Moment bounds for a ligand-bridged pair of ions of spin 1/2 and 3/2, with an extra electron

The cluster has five orbitals and seven electrons, with model parameters in eV:
- ion A: orbital d₁ at ε = −2; U = 5
- ligand L: orbital p at ε = 0; no interaction
- ion B: orbitals d₁, d₂ and d₃ at ε = −8.8; U = 5, J = 0.8
Each atom has Σ εᵢnᵢ + U Σ nᵢ↑nᵢ↓, plus Kanamori's (U − 5J/2)nᵢnⱼ − 2J Sᵢ·Sⱼ + J(c†ᵢ↑c†ᵢ↓cⱼ↓cⱼ↑ + h.c.) for each pair of its orbitals. The hopping −t Σσ (c†ᵢσ cⱼσ + h.c.) has t = 1.5 for A(d₁)–L(p) and B(d₁)–L(p).

E(S) is this finite model's lowest energy with total spin S, measured from −17.6 eV, the rounded minimum without hopping. Do high-degree operators on single atoms or bilinears between atoms give the better lower bound?

Bounds are rounded outwards (lower ones down, upper ones up). Gaps and percentages come from the printed numbers, and those marked ≤ are rounded up.

Writing n(s) for n electrons with spin s, the interacting atoms have these lowest energies at and near their fillings:
- A: 0(0) at 0; 1(1/2) at −2; 2(0) at 1
- B: 3(1/2) at −16.2; 3(3/2) at −18.6; 4(0) at −14; 4(1) at −15.6; 5(1/2) at −10

Without hopping, a lowest state has 1(1/2) on A, 2(0) on L and 4(1) on B, at −2 − 15.6. With it, numerical eigenvectors give E(1/2) ≤ −1.23254 and E(3/2) ≤ −1.09807. For certified lower bounds we minimize ⟨H⟩ over symmetric moments that make ⟨X†Y⟩ positive semidefinite for X and Y in one list for the whole cluster, in a state annihilated by Σnᵢ − 7, by the total Sᶻ − S and S⁺, and by operators that lead to an impossible sector. The list always has 1, c, c† and the bilinears within each atom.

One route adds the bilinears between atoms, which gives the D, Q and G conditions. The other makes each interacting atom's density matrix positive, and adds the spin-½ parts of its cubic operators c†cc and quintic ones c†c†ccc, with adjoints, in which just one orbital, a hopping one, appears an odd number of times. For example, with B's orbitals numbered in order, the commutator of c₁↑ with that atom's energy is −8.8c₁↑ + 5n₁↓c₁↑ + 2.6n₂↑c₁↑ + 3.4n₂↓c₁↑ − 0.8S⁻₂c₁↓ + 0.8c†₁↓c₂↓c₂↑ + 2.6n₃↑c₁↑ + 3.4n₃↓c₁↑ − 0.8S⁻₃c₁↓ + 0.8c†₁↓c₃↓c₃↑. Spin dressing adds Sᶻc↑ + S⁻c↓, with an ion's spin and another atom's hopping electron.

constraints | moments for each S | seconds | E(1/2) ≥ | E(3/2) ≥ | gap/|E(1/2)|
atomic density matrices | 97, 97 | 0.3 | −1.995 | −1.09808 | 62%
those + cubic | 125, 125 | 0.7 | −1.366 | −1.09808 | 11%
those + cubic + quintic | 185, 185 | 1.4 | −1.3123 | −1.09808 | 6.5%
DQG | 119, 119 | 0.2 | −1.23282 | −1.09808 | 0.023%
DQG + atomic density matrices | 157, 157 | 0.6 | −1.23255 | −1.09808 | ≤0.01%
both routes | 225, 225 | 1.2 | −1.23255 | −1.09808 | ≤0.01%
both + spin dressing | 348, 348 | 2.1 | −1.23255 | −1.09808 | ≤0.01%

For the doublet, which hopping takes down to −1.23 eV, DQG ends within 0.28 meV, while the atomic route leaves 79.76 meV. The trial states put the quartet 134.47 meV above the doublet, and the table proves at least 134.46 meV. These are some uncertified optimal moments for S = 1/2, each rounded on its own, where a hop is Σσ (c†c + h.c.).

mean of | first row | with cubic | DQG | last row | trial state, symmetrized
electrons in A(d₁) | 1.383 | 1.389 | 1.263 | 1.263 | 1.263
electrons in L(p) | 1.617 | 1.703 | 1.704 | 1.704 | 1.704
electrons in B(d₁) | 1.100 | 1.221 | 1.036 | 1.036 | 1.036
electrons in B(d₂) | 1.450 | 1.344 | 1.498 | 1.499 | 1.499
spin squared on A | 0.463 | 0.453 | 0.548 | 0.548 | 0.548
spin squared on B | 1.920 | 2.133 | 1.824 | 1.825 | 1.825
hop A(d₁)–L(p) | 0.969 | 0.780 | 0.855 | 0.856 | 0.856
hop L(p)–B(d₁) | 1.168 | 0.826 | 0.802 | 0.802 | 0.802
spin product of A and B | −0.675 | −0.784 | −0.689 | −0.689 | −0.689

Scaling every hopping changes the comparison as follows, leaving out S = 3/2 (within 1 meV throughout).

S | factor | E(S) ≤ | with cubic | gap | DQG | gap
1/2 | 0.25 | −0.072638 | −0.1022 | 41% | −0.072640 | ≤0.01%
1/2 | 0.5 | −0.29711 | −0.3920 | 32% | −0.29714 | ≤0.02%
1/2 | 2 | −4.45846 | −4.5107 | 1.2% | −4.45871 | ≤0.01%
1/2 | 4 | −12.38258 | −12.4234 | 0.33% | −12.38264 | ≤0.01%